A trapped atom with Weyl spin–orbit coupling

A spin-½ particle in three continuum dimensions has H = ½p² + ½r² + σ·p + 0.1σ·L, with Pauli matrices σ and ħ = m = 1. Enclose E, the second level of total angular momentum J = 3/2.

Bounds, including intermediate ones, are rounded outwards (lower ones down, upper ones up). Relative gaps and percentages come from the printed numbers.

The oscillator states (n, ℓ) in this sector have ℓ = 1 or 2, and energy 2n + ℓ + 3/2. On them σ·L = 1 and −3. The term in σ·p joins (n, 1) to (n, 2), with the squared element (n + 5/2), and (n, 2) to (n + 1, 1), with (n + 1). The sector is a chain with energies aᵢ and bonds bᵢ from i to i + 1:
i | n, ℓ | aᵢ | bᵢ²
0 | 0, 1 | 2.6 | 2.5
1 | 0, 2 | 3.2 | 1
2 | 1, 1 | 4.6 | 3.5
3 | 1, 2 | 5.2 | 2
4 | 2, 1 | 6.6 | 4.5
5 | 2, 2 | 7.2 | 3
6 | 3, 1 | 8.6 | 5.5
7 | 3, 2 | 9.2 | 4
8 | 4, 1 | 10.6 | 6.5
9 | 4, 2 | 11.2 | 5
10 | 5, 1 | 12.6 | 7.5
11 | 5, 2 | 13.2 | 6

Cutting the chain gives upper bounds. For lower bounds, Cauchy–Schwarz trades each bond b of the tail for shifts −w and −b²/w of its two sites. If the tail then stays above ε, there are at most as many levels below ε as negative pivots dᵢ = aᵢ − ε − bᵢ²/dᵢ₊₁.

Keep 5 sites, with w alternating between 1.2 and 0.65 from b₄ on. Site 5 becomes 7.2 − 0.65 − 4.5/1.2 ≥ 2.800, and site 6 becomes 8.6 − 1.2 − 3/0.65 ≥ 2.784. Every two sites these rise by 1.2 and 0.46. At ε = 2.653:
  d₄ = 3.947 − 1.2 ≈ 2.747
  d₃ = 2.547 − 2/2.747 ≈ 1.81893
  d₂ = 1.947 − 3.5/1.81893 ≈ 0.0228
  d₁ = 0.547 − 1/0.0228 ≈ −43.3
  d₀ = −0.053 + 2.5/43.3 ≈ 0.0047
With one negative pivot, E ≥ 2.653. The plain cut at ε = 2.742 has
  d₄ = 3.858
  d₃ = 2.458 − 2/3.858 ≈ 1.9396
  d₂ = 1.858 − 3.5/1.9396 ≈ 0.0535
  d₁ = 0.458 − 1/0.0535 ≈ −18.23
  d₀ = −0.142 + 2.5/18.23 ≈ −0.0049
With two negative pivots, E ≤ 2.742.

Keep 10 sites, with w alternating between 0.55 and 0.76 from b₉ on. Site 10 becomes 12.6 − 0.76 − 5/0.55 ≥ 2.7490909, and site 11 becomes 13.2 − 0.55 − 7.5/0.76 ≥ 2.7815789. Every two sites these rise by 0.18 and 0.68. At ε = 2.6595938:
  d₉ = 8.5404062 − 0.55 ≈ 7.9904062
  d₈ = 7.9404062 − 6.5/7.9904062 ≈ 7.12693066
  d₇ = 6.5404062 − 4/7.12693066 ≈ 5.979154773
  d₆ = 5.9404062 − 5.5/5.979154773 ≈ 5.020543743
  d₅ = 4.5404062 − 3/5.020543743 ≈ 3.9428613615
  d₄ = 3.9404062 − 4.5/3.9428613615 ≈ 2.7991030733
  d₃ = 2.5404062 − 2/2.7991030733 ≈ 1.825891605
  d₂ = 1.9404062 − 3.5/1.825891605 ≈ 0.02353447
  d₁ = 0.5404062 − 1/0.02353447 ≈ −41.95046
  d₀ = −0.0595938 + 2.5/41.95046 ≈ 0.00000030
With one negative pivot, E ≥ 2.6595938. The plain cut at ε = 2.6595960 has
  d₉ = 8.540404
  d₈ = 7.940404 − 6.5/8.540404 ≈ 7.1793159
  d₇ = 6.540404 − 4/7.1793159 ≈ 5.98324785
  d₆ = 5.940404 − 5.5/5.98324785 ≈ 5.02117081
  d₅ = 4.540404 − 3/5.02117081 ≈ 3.942933786
  d₄ = 3.940404 − 4.5/3.942933786 ≈ 2.799121837
  d₃ = 2.540404 − 2/2.799121837 ≈ 1.825894194
  d₂ = 1.940404 − 3.5/1.825894194 ≈ 0.023534988
  d₁ = 0.540404 − 1/0.023534988 ≈ −41.949526
  d₀ = −0.059596 + 2.5/41.949526 ≈ −0.00000057
With two negative pivots, E ≤ 2.6595960.

In exact arithmetic, with gaps relative to the oscillator energy 1:
sites | first w | lower | upper | relative gap | seconds
2 | 1.1 | 1.9 | 4.6 | 2.7 | 0.03
3 | 2.2 | 2.3 | 3.9 | 1.6 | 0.03
4 | 0.73 | 2.65 | 2.94 | 0.29 | 0.03
5 | 1.2 | 2.653 | 2.742 | 0.089 | 0.04
6 | 0.6 | 2.659 | 2.674 | 0.015 | 0.04
8 | 0.57 | 2.65958 | 2.65985 | 2.7e-4 | 0.04
10 | 0.55 | 2.6595938 | 2.6595960 | 2.2e-6 | 0.04
12 | 0.54 | 2.6595938662 | 2.6595938755 | 9.3e-9 | 0.04

The eigenstate's weights on sites 0 to 9 are about 0.1394, 2.0e-4, 0.3576, 0.3754, 0.0958, 0.0277, 0.0033, 5.1e-4, 4.0e-5 and 4.1e-6 (uncertified). Second-order perturbation theory from site 1 gives 3.2 + 2.5/0.6 − 1/1.4 ≈ 6.652, which is above the best upper bound by 399% of 1.

The lowest level at four values of J:
J | without σ·p | lower | upper
1/2 | 1.5 | 0.44583 | 0.44584
3/2 | 2.6 | 1.11755 | 1.11756
5/2 | 3.7 | 1.84310 | 1.84311
7/2 | 4.8 | 2.60045 | 2.60046
Of these, J = 1/2 is the lowest.